A few dressed operators in place of all of T1 and T2: 8 electrons in 8 orbitals of triplet 1,3-pentadiene with its C1–C2 bond stretched to 3.15 Å

Triplet 1,3-pentadiene (C₅H₈, SMILES C=C/C=C/C, with its heavy atoms numbered from the left), with its C1–C2 bond stretched from 1.43 to 3.15 Å. Bond lengths in Å: C2–C3 1.36; C1–H7 1.07. We keep 8 electrons in 8 atom-centred combinations of ROHF/6-31G* orbitals of the triplet, and freeze the other 30. They are 1 = sp(C1→H7), 2 = s(H7), 3 = sp(C1→C2), 4 = sp(C2→C1), 5 = p(C2), 6 = p(C3), 7 = p(C1), 8 = p(C4).

H = Σ h_pq E_pq + ½ Σ (pq|rs)(E_pq E_rs − δ_qr E_ps), where E_pq = a_p†a_q + b_p†b_q, and a and b annihilate up and down electrons. Our bounds are for this finite model, defined by these rounded integrals, with h_pq = h_qp, (pq|rs) = (qp|rs) = (rs|pq) and all others zero. Repulsion integrals under 2 were replaced by their mean field. All energies are in millihartree.
h11 = −2656, h22 = −2056, h33 = −2432, h44 = −2149, h55 = −2006, h66 = −1777, h77 = −2352, h88 = −1402, h12 = −441, h13 = −96, h14 = 8, h15 = 1, h17 = −14, h23 = 22, h24 = −2, h25 = −1, h27 = −2, h34 = 8, h35 = 1, h37 = −16, h38 = −3, h45 = −3, h46 = 1, h47 = −1, h48 = 9, h56 = −132, h57 = −3, h58 = −1, h67 = 2, h68 = −112
(11|11) = 818, (11|22) = 506, (11|33) = 545, (11|44) = 189, (11|55) = 158, (11|66) = 123, (11|77) = 586, (11|88) = 93, (22|22) = 817, (22|33) = 339, (22|44) = 153, (22|55) = 134, (22|66) = 105, (22|77) = 371, (22|88) = 83, (33|33) = 581, (33|44) = 238, (33|55) = 196, (33|66) = 150, (33|77) = 498, (33|88) = 107, (44|44) = 602, (44|55) = 521, (44|66) = 302, (44|77) = 191, (44|88) = 187, (55|55) = 596, (55|66) = 332, (55|77) = 162, (55|88) = 200, (66|66) = 627, (66|77) = 127, (66|88) = 310, (77|77) = 570, (77|88) = 95, (88|88) = 561
(12|12) = 13, (13|13) = 52, (17|17) = 73, (23|23) = 9, (27|27) = 5, (34|34) = 6, (37|37) = 38, (45|45) = 38, (46|46) = 2, (56|56) = 6, (68|68) = 5
(11|12) = 10, (11|13) = −4, (11|23) = −3, (11|24) = −2, (11|34) = −22, (11|37) = −2, (11|57) = −2, (22|12) = 18, (22|13) = −11, (22|23) = −37, (22|24) = −7, (22|27) = −5, (22|34) = −8, (22|37) = −3, (33|12) = −10, (33|13) = 20, (33|14) = −3, (33|17) = −3, (33|23) = 21, (33|27) = 2, (33|34) = −12, (33|37) = 4, (33|68) = −2, (44|13) = 10, (44|14) = −2, (44|23) = 8, (44|34) = −15, (44|37) = 3, (44|56) = −10, (44|58) = 7, (44|68) = −5, (55|13) = 7, (55|14) = −2, (55|23) = 6, (55|34) = −17, (55|37) = 2, (55|56) = −7, (55|57) = −2, (55|58) = 9, (55|68) = −6, (66|13) = 3, (66|14) = −2, (66|23) = 4, (66|34) = −7, (66|56) = −11, (66|58) = 3, (66|68) = −8, (77|12) = −5, (77|13) = −3, (77|17) = 9, (77|23) = 10, (77|27) = 3, (77|34) = −14, (77|37) = 6, (77|57) = −2, (88|13) = 2, (88|23) = 2, (88|34) = −3, (88|56) = −5, (88|58) = 6, (88|68) = −3
(12|23) = −4, (13|14) = −6, (13|17) = −3, (17|27) = 5, (17|37) = 19, (27|37) = 3, (37|45) = 2, (45|46) = −3

Can we bound the energy E of the lowest triplet to within 1.5 with a few well-chosen sums of cubic operators? The variational 2-RDM (two-electron reduced density matrix) lower bound, or bootstrap, is a semidefinite program. Its unknowns are the one- and two-body moments (expectation values), and it minimizes ⟨H⟩ under conditions that the true state meets. The moments that it finds, the minimizer, need not be those of any state. They can be taken real, and averaged over spin rotations. For an open shell, averaging over rotations makes the program smaller but the bound weaker. We start with the sum rules ⟨N⟩ = 8, ⟨E_pq N⟩ = 8⟨E_pq⟩ and ⟨S²⟩ = 2, and with ⟨O†O⟩ ≥ 0 for every O that removes two electrons (the P condition), adds two (Q) or moves one (G). The three-index conditions T1 and T2 are large, so we impose them only on a few chosen operators, such as eigenvectors of their matrices at the current minimizer. Each can give a separate inequality, or a row of a small matrix, which covers their combinations too. At each step we try further conditions, shortlist them by their results, and from that list keep the cheapest that meets the target, or else the cheapest that gains at least nine tenths as much as the best.

For orbital 1, say, α1 = a1†a1, β1 = b1†b1, α1′ = 1 − α1, n1 = E11, m1 = 2 − n1, q1 = n1 − 1, S1 is its spin, and s1 projects on single occupation. A configuration lists the number of electrons in each orbital. The upper bound comes from a trial state, here the lowest triplet eigenvector, at −11014.69. Its main configurations, with their weights rounded down, are 11111111 32.0%, 20111111 15.1%, 02111111 8.2%, 11110211 5.2%, 11112011 5.1%, 11111210 3.4%. Numbers are computed in floating point unless they are called proved. Proved bounds are rounded outwards. Unproved energies and gains can be off by 1 in their last digit, as we round them so that they add up. Working uses the printed numbers, an expectation value given without working uses the unrounded moments, and a 0 may be a small number rounded.

Step 1. P, Q and G give −11034.41, which leaves a gap of 19.72. We show a few of the moments, rounded, in units of 10⁻³. We mostly pick ones that differ a lot from the trial state's, or that a test below depends on.
moment | meaning | trial state | minimizer
S3·S4 | spin correlation of sp(C1→C2) and sp(C2→C1) | −508 | −606
S4·S7 | spin correlation of sp(C2→C1) and p(C1) | −251 | −173
S5·S7 | spin correlation of p(C2) and p(C1) | 23 | 116
S5·S8 | spin correlation of p(C2) and p(C4) | 147 | 107
S6·S8 | spin correlation of p(C3) and p(C4) | −254 | −297
E43 | an electron from sp(C1→C2) to sp(C2→C1) | 538 | 577
E86 | an electron from p(C3) to p(C4) | 549 | 567
Against the trial state, the minimizer changes the terms of H that move no electrons by −13.2. Among the others, it saves most on moving an electron from sp(C1→C2) to sp(C2→C1) (−7.0), then an electron from p(C3) to p(C4) (−4.6).

Erdahl's T1 condition is ⟨O†O + OO†⟩ ≥ 0 for any sum O of products of three annihilators. The three-body terms cancel. T2 is like T1, but for products of a creator followed by two annihilators.
We count one eigenvector for each spin multiplet, and mark the quartets with a star. T1's lowest eigenvalues are −64, −61, −57, −54, −28*, −22, −20, −18, −15, −13, −12, −10. T2's lowest eigenvalues are −87, −84, −65, −63, −61, −59, −58, −57, −54, −52, −51, −49. The lowest eigenvector of T2 begins 0.42 a3†a7b3 − 0.36 a4†a5b4 + 0.27 a7†b7a7 − 0.22 a3†b7a3 + 0.22 a4†a8b4. These terms carry 48% of its weight, and on their own give ⟨O†O + OO†⟩ = 86, so the small terms are what makes it negative.

To find the numbered tests, we scan thousands of simple three-index inequalities at the minimizer, and pick a few that it breaks, favouring short ones with a large estimated gain.

(1) This tests the amplitude for moving an electron from p(C2) to p(C4) with the T2 operators u = b8†a5a6, v = b8†a6a8 and w = b5†a6a8, writing (u,v) for ⟨u†v + vu†⟩.
(u,u) = ⟨α5α6β8′ + α5′α6′β8⟩ = ⟨¼ + ¼ q5q6 − ¼ q5q8 − ¼ q6q8 + ⅓ S5·S6 + ⅓ S5·S8 + ⅓ S6·S8⟩ = 250 + ¼(−197) − ¼(−34) − ¼(−126) + ⅓(−374) + ⅓(107) + ⅓(−297) ≈ 53
(v,v) = ⟨α6α8β8′ + α6′α8′β8⟩ = ⟨½ s8 + ⅔ S6·S8⟩ = ½(836) + ⅔(−297) = 220
(w,w) = ⟨β5′α6α8 + β5α6′α8′⟩ = ⟨¼ − ¼ q5q6 − ¼ q5q8 + ¼ q6q8 + ⅓ S5·S6 + ⅓ S5·S8 + ⅓ S6·S8⟩ = 250 − ¼(−197) − ¼(−34) + ¼(−126) + ⅓(−374) + ⅓(107) + ⅓(−297) ≈ 88
(u,v) = ⟨−a8†a5α6 + a8†a5β8⟩ = ⟨−⅙ E85 + ½ E85n8 − ⅙ E85q6 + ⅙ E65E86⟩ = −⅙(15) + ½(93) − ⅙(−162) + ⅙(368) ≈ 132
(u,w) = ⟨a8†b8†b5a5⟩ = ⟨½ E85²⟩ = ½(−35) = −17.5
(v,w) = ⟨b8†b5 − b8†b5α6 − b8†b5α8⟩ = ⟨⅙ E85 − ½ E85n8 − ⅓ E85q6 − ⅙ E65E86⟩ = ⅙(15) − ½(93) − ⅓(−162) − ⅙(368) ≈ −51
For O = 7u − 4v − w, (O,O) = 49(53) + 16(220) + 88 − 56(132) − 14(−17.5) + 8(−51) = −1350, which is impossible. The trial state gives 718. Mixing in 1350/2068 ≈ 65% of the trial state would repair it, so alone it can close at most that much of the gap.

T2′ extends T2 by letting each of its two squares add its own single annihilators, on any of the same orbitals, to O. Three sets in braces give the orbitals for each of O's three factors. Eigenvectors halfway to the trial state are taken at the mean of its moments and the minimizer's.
A condition's cost is its number of Lagrange multipliers: one for an equation or inequality, and r(r + 1)/2 for each spin block with r rows, which makes 6304 for P, Q and G. Its gain is the rise in the bound when we add it and solve again.
To search for good orbitals for a type of condition, we estimate the gains of many choices, solve with up to three of the most promising, and list the best. Other candidates may just take the orbitals of a numbered test. In all we solve with 12 conditions, and list 11.
condition | cost | gain
lowest T2 eigenvector | 1 | 1.29
(1) alone | 1 | 1.16
10 lowest T1 eigenvectors as separate inequalities | 10 | 3.55
10 lowest T2 eigenvectors as separate inequalities | 10 | 1.82
20 lowest T1 eigenvectors as separate inequalities | 20 | 3.70
10 lowest T1 eigenvectors as one matrix | 46 | 5.36
10 lowest T1 eigenvectors halfway to the trial state as one matrix | 46 | 6.28
10 lowest T2 eigenvectors halfway to the trial state as one matrix | 46 | 6.00
10 lowest T2 eigenvectors as one matrix | 55 | 3.47
T1 on {3,6}{4,8}{5,8} | 126 | 3.63
T2′ on the commutators [H, a_p] | 300 | 0.14
We keep the 10 lowest T1 eigenvectors halfway to the trial state as one matrix, and the gap falls to 13.44.

Step 2.
moment | meaning | trial state | minimizer
S1·S2 | spin correlation of sp(C1→H7) and s(H7) | −422 | −430
S1·S7 | spin correlation of sp(C1→H7) and p(C1) | 35 | 54
S3·S8 | spin correlation of sp(C1→C2) and p(C4) | −34 | 37
S4·S8 | spin correlation of sp(C2→C1) and p(C4) | 78 | 1
E43 | an electron from sp(C1→C2) to sp(C2→C1) | 538 | 570

T1's lowest eigenvalues are −40, −27, −24, −23, −19, −19, −17, −15, −12, −9.5, −8.6, −7.5. T2's lowest eigenvalues are −50, −45, −44, −41, −38, −35, −32, −29, −27, −27, −27, −27*. The lowest eigenvector of T2 begins 0.38 a4†a5b4 + 0.32 a5†b5a5 + 0.21 a5†a8b5 − 0.21 a4†b5a4 − 0.19 a4†b4a4. These terms carry 37% of its weight, and on their own give ⟨O†O + OO†⟩ = 83.

(2) This tests the spins and occupations of sp(C1→H7), s(H7) and p(C1) with the T2 operators u = E71a2, v = E72a1 and w = E71a3.
(u,u) = ⟨½ + ½ q1q2 − ½ q1q7 − ½ q2q7 − 2 S1·S7⟩ = 186
(v,v) = ⟨½ + ½ q1q2 − ½ q1q7 − ½ q2q7 − 2 S2·S7⟩ = 401
(w,w) = ⟨½ + ½ q1q3 − ½ q1q7 − ½ q3q7 − 2 S1·S7⟩ = 380
(u,v) = ⟨−¼ − ¼ q1q2 + ¼ q1q7 + ¼ q2q7 − S1·S2 + S1·S7 + S2·S7⟩ = 284
(u,w) = ⟨½ E32q1 − ½ E32q7⟩ = −28
(v,w) = ⟨½ E12E31 − ½ E72E37⟩ = 16
For O = 9u − 6v + w, (O,O) = 81(186) + 36(401) + 380 − 108(284) + 18(−28) − 12(16) = −1486, which is impossible. The trial state gives 678.

We solve with 11 conditions, and list 10.
condition | cost | gain
(2) with any coefficients | 6 | 0.34
10 lowest T1 eigenvectors as separate inequalities | 10 | 1.08
10 lowest T2 eigenvectors as separate inequalities | 10 | 1.24
20 lowest T2 eigenvectors as separate inequalities | 20 | 1.27
10 lowest T1 eigenvectors as one matrix | 55 | 1.53
10 lowest T2 eigenvectors as one matrix | 55 | 1.72
10 lowest T2 eigenvectors halfway to the trial state as one matrix | 55 | 2.11
10 lowest T1 eigenvectors in one matrix with those kept | 191 | 1.92
T2 on {3,4}†{5,6,8}{5,6,8} | 192 | 1.15
20 lowest T1 eigenvectors as one matrix | 210 | 2.11
We keep the 10 lowest T2 eigenvectors halfway to the trial state as one matrix, and the gap falls to 11.33.

Step 3. The unit is now 10⁻⁴.
moment | meaning | trial state | minimizer
S1·S2 | spin correlation of sp(C1→H7) and s(H7) | −4222 | −4299
S1·S7 | spin correlation of sp(C1→H7) and p(C1) | 352 | 555
S3·S5 | spin correlation of sp(C1→C2) and p(C2) | −759 | −1185
S5·S7 | spin correlation of p(C2) and p(C1) | 228 | −249
E31² | a pair from sp(C1→H7) to sp(C1→C2) | 11 | −132

T1's lowest eigenvalues are −390, −264, −222, −202, −199, −173, −155, −144, −104, −97, −91, −72. T2's lowest eigenvalues are −430, −406, −386, −353, −339, −312, −292, −273, −264, −243, −229, −224. The lowest eigenvector of T2 begins 0.41 b8†b7b4 + 0.21 a8†b7a4 + 0.20 a8†a7b4 − 0.19 b8†b5b3 + 0.19 a3†b7a7. These terms carry 32% of its weight, and on their own give ⟨O†O + OO†⟩ = 100.

(3) This tests the spins and occupations of sp(C1→H7), s(H7) and p(C1) with the T2′ operators u = a1E17, v = E27a2 and w = m1a7.
(u,u) = ⟨½ − ½ q1 + ½ s1 − 2 S1·S7⟩ = 6118
(v,v) = ⟨½ + ½ q2 + ½ s2 − 2 S2·S7⟩ = 8425
(w,w) = ⟨2 − 2 q1 − s1⟩ = 11600
(u,v) = ⟨−¼ + ¼ q1 − ¼ q2 + ¼ q1q2 + S1·S2⟩ = −7204
(u,w) = ⟨1 − q1 − ½ s1⟩ = 5800
(v,w) = ⟨−½ + ½ q1 − ½ q2 + ½ q1q2⟩ = −5811
For O = 9u + 7v − w, (O,O) = 81(6118) + 49(8425) + 11600 + 126(−7204) − 18(5800) − 14(−5811) = −10767, which is impossible. The trial state gives 7180.

We solve with 12 conditions, and list 11.
condition | cost | gain
lowest T2 eigenvector | 1 | 0.34
(3) with any coefficients | 6 | 0.36
10 lowest T1 eigenvectors as separate inequalities | 10 | 0.61
10 lowest T2 eigenvectors as separate inequalities | 10 | 0.57
20 lowest T1 eigenvectors as separate inequalities | 20 | 0.70
10 lowest T1 eigenvectors as one matrix | 55 | 0.82
10 lowest T2 eigenvectors as one matrix | 55 | 0.68
T1 on {7}{2,3}{1,3,4,7} | 106 | 1.64
10 lowest T1 eigenvectors in one matrix with those kept | 191 | 1.11
10 lowest T2 eigenvectors in one matrix with those kept | 210 | 0.95
T2′ on the commutators [H, a_p] | 300 | 0.14
We keep T1 on {7}{2,3}{1,3,4,7}, and the gap falls to 9.69.

Step 4.
moment | meaning | trial state | minimizer
S3·S5 | spin correlation of sp(C1→C2) and p(C2) | −759 | −1305
S5·S7 | spin correlation of p(C2) and p(C1) | 228 | −129
E43 | an electron from sp(C1→C2) to sp(C2→C1) | 5377 | 5389
E85n8 | an electron from p(C2) to p(C4), times electrons in p(C4) | 937 | 874
E65E86 | electrons from p(C2) to p(C3) and from p(C3) to p(C4) | 3347 | 3728
Against the trial state, the minimizer changes the terms of H that move no electrons by −9.6. Among the others, it saves most on moving an electron from sp(C1→C2) to sp(C2→C1) (−0.8), then an electron from p(C2) to p(C1) (−0.6), then a pair from sp(C1→H7) to sp(C1→C2) (−0.6).

T1's lowest eigenvalues are −366, −252, −224, −197, −188, −169, −142, −125, −116, −91, −80, −73. T2's lowest eigenvalues are −395, −371, −348, −336, −303, −287, −266, −249, −239, −236, −224, −213. The lowest eigenvector of T2 begins 0.29 a4†a8b4 + 0.27 a4†a8b7 + 0.21 a8†b8a8 − 0.19 a4†a5b4 + 0.15 a7†a8b7. These terms carry 26% of its weight, and on their own give ⟨O†O + OO†⟩ = 550.

(4) This tests the amplitude for moving an electron from p(C2) to p(C4) with the T1 operators u = a6a8b8 and v = a5a6b8.
(u,u) = ⟨α6α8β8 + α6′α8′β8′⟩ = ⟨½ − ½ s8 + ½ q6q8⟩ = 5000 − ½(8354) + ½(−1208) = 219
(v,v) = ⟨α5α6β8 + α5′α6′β8′⟩ = ⟨¼ + ¼ q5q6 + ¼ q5q8 + ¼ q6q8 + ⅓ S5·S6 − ⅓ S5·S8 − ⅓ S6·S8⟩ = 2500 + ¼(−1933) + ¼(−421) + ¼(−1208) + ⅓(−3696) − ⅓(1522) − ⅓(−2659) = 756.5
(u,v) = ⟨a8†a5 − a8†a5α6 − a8†a5β8⟩ = ⟨⅓ E85 − ½ E85n8 − ⅙ E85q6 + ⅙ E65E86⟩ = ⅓(−19) − ½(874) − ⅙(−1523) + ⅙(3728) ≈ 432
For O = 2u − v, (O,O) = 4(219) + 756.5 − 4(432) = −95.5, which is impossible. The trial state gives 39. So alone it can close at most 95.5/134.5 ≈ 71% of the gap.

We solve with 11 conditions, and list 10.
condition | cost | gain
(4) alone | 1 | 0.18
10 lowest T1 eigenvectors as separate inequalities | 10 | 0.65
10 lowest T2 eigenvectors as separate inequalities | 10 | 0.54
10 lowest T1 eigenvectors as one matrix | 55 | 0.86
10 lowest T1 eigenvectors halfway to the trial state as one matrix | 55 | 1.04
10 lowest T2 eigenvectors as one matrix | 55 | 0.69
T1 on {7,8}{5,6,8}{6,7,8} | 146 | 0.53
10 lowest T1 eigenvectors in one matrix with those kept | 191 | 1.08
20 lowest T2 eigenvectors as one matrix | 191 | 0.92
10 lowest T2 eigenvectors in one matrix with those kept | 210 | 0.90
We keep the 10 lowest T1 eigenvectors halfway to the trial state as one matrix, and the gap falls to 8.65.

Step 5.
moment | meaning | trial state | minimizer
S3·S5 | spin correlation of sp(C1→C2) and p(C2) | −759 | −1073
S5·S7 | spin correlation of p(C2) and p(C1) | 228 | 35
E86 | an electron from p(C3) to p(C4) | 5492 | 5526
E85n8 | an electron from p(C2) to p(C4), times electrons in p(C4) | 937 | 880
E65E86 | electrons from p(C2) to p(C3) and from p(C3) to p(C4) | 3347 | 3662

T1's lowest eigenvalues are −227, −194, −165, −155, −141, −133, −115, −109, −79, −73, −71, −66. T2's lowest eigenvalues are −341, −285, −273, −249, −243, −234, −217, −214, −210, −192, −185, −180. The lowest eigenvector of T2 begins 0.36 a4†a8b4 − 0.32 a4†a5b4 − 0.21 a6†b8a8 − 0.21 a6†a8b5 + 0.19 a6†b8a5. These terms carry 36% of its weight, and on their own give ⟨O†O + OO†⟩ = 866.

(5) This tests the amplitude for moving an electron from p(C2) to p(C4) with the T1 operators u = a6a8b8, v = a5a6b8 and w = a5b5a6.
(u,u) = ⟨α6α8β8 + α6′α8′β8′⟩ = ⟨½ − ½ s8 + ½ q6q8⟩ = 215
(v,v) = ⟨α5α6β8 + α5′α6′β8′⟩ = ⟨¼ + ¼ q5q6 + ¼ q5q8 + ¼ q6q8 + ⅓ S5·S6 − ⅓ S5·S8 − ⅓ S6·S8⟩ = 773
(w,w) = ⟨α5β5α6 + α5′β5′α6′⟩ = ⟨½ − ½ s5 + ½ q5q6⟩ = 234
(u,v) = ⟨a8†a5 − a8†a5α6 − a8†a5β8⟩ = ⟨⅓ E85 − ½ E85n8 − ⅙ E85q6 + ⅙ E65E86⟩ = 425
(u,w) = ⟨a8†b8†b5a5⟩ = ⟨½ E85²⟩ = −193
(v,w) = ⟨b8†b5 − b8†b5α5 − b8†b5α6⟩ = ⟨−⅓ E85 + ½ E85m5 − ⅓ E85q6 − ⅙ E65E86⟩ = −409
For O = 4u − 3v − 2w, (O,O) = 16(215) + 9(773) + 4(234) − 24(425) − 16(−193) + 12(−409) = −687, which is impossible. The trial state gives 276. So alone it can close at most 687/963 ≈ 71% of the gap.

We solve with 11 conditions, and list 10.
condition | cost | gain
lowest T2 eigenvector | 1 | 0.14
(5) alone | 1 | 0.13
10 lowest T1 eigenvectors as separate inequalities | 10 | 0.21
10 lowest T2 eigenvectors as separate inequalities | 10 | 0.23
10 lowest T1 eigenvectors as one matrix | 55 | 0.27
10 lowest T1 eigenvectors halfway to the trial state as one matrix | 55 | 0.49
10 lowest T2 eigenvectors as one matrix | 55 | 0.26
10 lowest T2 eigenvectors in one matrix with those kept | 210 | 0.40
T2 on {3,4}†{5,7}{6,7,8} | 308 | 0.03
10 lowest T1 eigenvectors in one matrix with those kept | 436 | 0.66
We keep the 10 lowest T1 eigenvectors in one matrix with those kept, and the gap falls to 7.99.

Step 6.
moment | meaning | trial state | minimizer
q1q3 | excess electrons in sp(C1→H7) times excess electrons in sp(C1→C2) | −170 | −259
S1·S2 | spin correlation of sp(C1→H7) and s(H7) | −4222 | −4265
S4·S6 | spin correlation of sp(C2→C1) and p(C3) | −545 | −816
S6·S7 | spin correlation of p(C3) and p(C1) | −46 | 117
E86 | an electron from p(C3) to p(C4) | 5492 | 5527

T1's lowest eigenvalues are −86, −73, −69, −65, −61, −56, −54, −52, −47, −45, −41, −39. T2's lowest eigenvalues are −142, −134, −115, −112, −105, −102, −99, −94, −91, −88, −87, −84. The lowest eigenvector of T2 begins 0.31 a4†a5b4 − 0.30 a4†a8b4 − 0.21 a8†b8a8 − 0.19 a4†b5a4 − 0.18 a1†a8b1. These terms carry 30% of its weight, and on their own give ⟨O†O + OO†⟩ = 903.

(6) This tests the amplitude for moving an electron from s(H7) to sp(C1→C2) with the T1 operators u = b1a2a3, v = a1b2a3 and w = a1a3b3.
(u,u) = ⟨β1α2α3 + β1′α2′α3′⟩ = ⟨¼ + ¼ q1q2 + ¼ q1q3 + ¼ q2q3 − ⅓ S1·S2 − ⅓ S1·S3 + ⅓ S2·S3⟩ = 2651
(v,v) = ⟨α1β2α3 + α1′β2′α3′⟩ = ⟨¼ + ¼ q1q2 + ¼ q1q3 + ¼ q2q3 − ⅓ S1·S2 + ⅓ S1·S3 − ⅓ S2·S3⟩ = 3037
(w,w) = ⟨α1α3β3 + α1′α3′β3′⟩ = ⟨½ − ½ s3 + ½ q1q3⟩ = 512
(u,v) = ⟨−a1†b2†b1a2⟩ = ⟨⅔ S1·S2⟩ = −2843
(u,w) = ⟨a1†b3†b1a2⟩ = ⟨⅙ E32 + ⅙ E32q1 + ⅓ E12E31⟩ = 182
(v,w) = ⟨b3†b2 − b3†b2α1 − b3†b2α3⟩ = ⟨⅙ E32 − ½ E32n3 − ⅓ E32q1 − ⅙ E12E31⟩ = −109
For O = 14u + 13v − 2w, (O,O) = 196(2651) + 169(3037) + 4(512) + 364(−2843) − 56(182) − 52(−109) = −4479, which is impossible. The trial state gives 3863.

We solve with 11 conditions, and list 10.
condition | cost | gain
lowest T2 eigenvector | 1 | 0.11
(6) with any coefficients | 6 | 0.20
10 lowest T1 eigenvectors as separate inequalities | 10 | 0.18
10 lowest T2 eigenvectors as separate inequalities | 10 | 0.28
10 lowest T1 eigenvectors as one matrix | 55 | 0.29
10 lowest T1 eigenvectors halfway to the trial state as one matrix | 55 | 0.57
10 lowest T2 eigenvectors as one matrix | 55 | 0.39
T1 on {1,2}{1,3}{2,3,4} | 130 | 0.79
10 lowest T2 eigenvectors in one matrix with those kept | 210 | 0.54
10 lowest T1 eigenvectors in one matrix with those kept | 781 | 0.53
We keep T1 on {1,2}{1,3}{2,3,4}, and the gap falls to 7.20.

We stop here, at our limit of six steps.

These six additions cost 828, and fall short of the target. Leaving out each addition in turn would lose 0.00, 1.43, 1.50, 0.00, 0.67 and 0.79. For comparison, P, Q and G would leave 5.00 with all of T1 at a cost of 15792, or 1.27 with all of T2′ at a cost of 164856.

For the member of the multiplet with Sz = S, which S₊ annihilates, instead of the average over rotations, P, Q and G alone would cost 18200 and leave an energy gap of 8.17.

For the conditions that we kept, the Lagrange multipliers write H as a constant plus terms with nonnegative expectation values (a sum-of-squares certificate, too long to print). Rounding them and the trial state, checking in exact arithmetic and rounding the result outwards proves −11021.90 ≤ E ≤ −11014.69.
Evaluating the certificate in the trial state shows where the remaining gap is, rounded so as to add up: 0.58 in P, 0.38 in Q, 3.73 in G, 0.09 in step 1's addition, 0.59 in step 2's addition, 0.46 in T1 on {7}{2,3}{1,3,4,7}, 1.09 in step 5's addition and 0.28 in T1 on {1,2}{1,3}{2,3,4}. The other condition has under 0.01.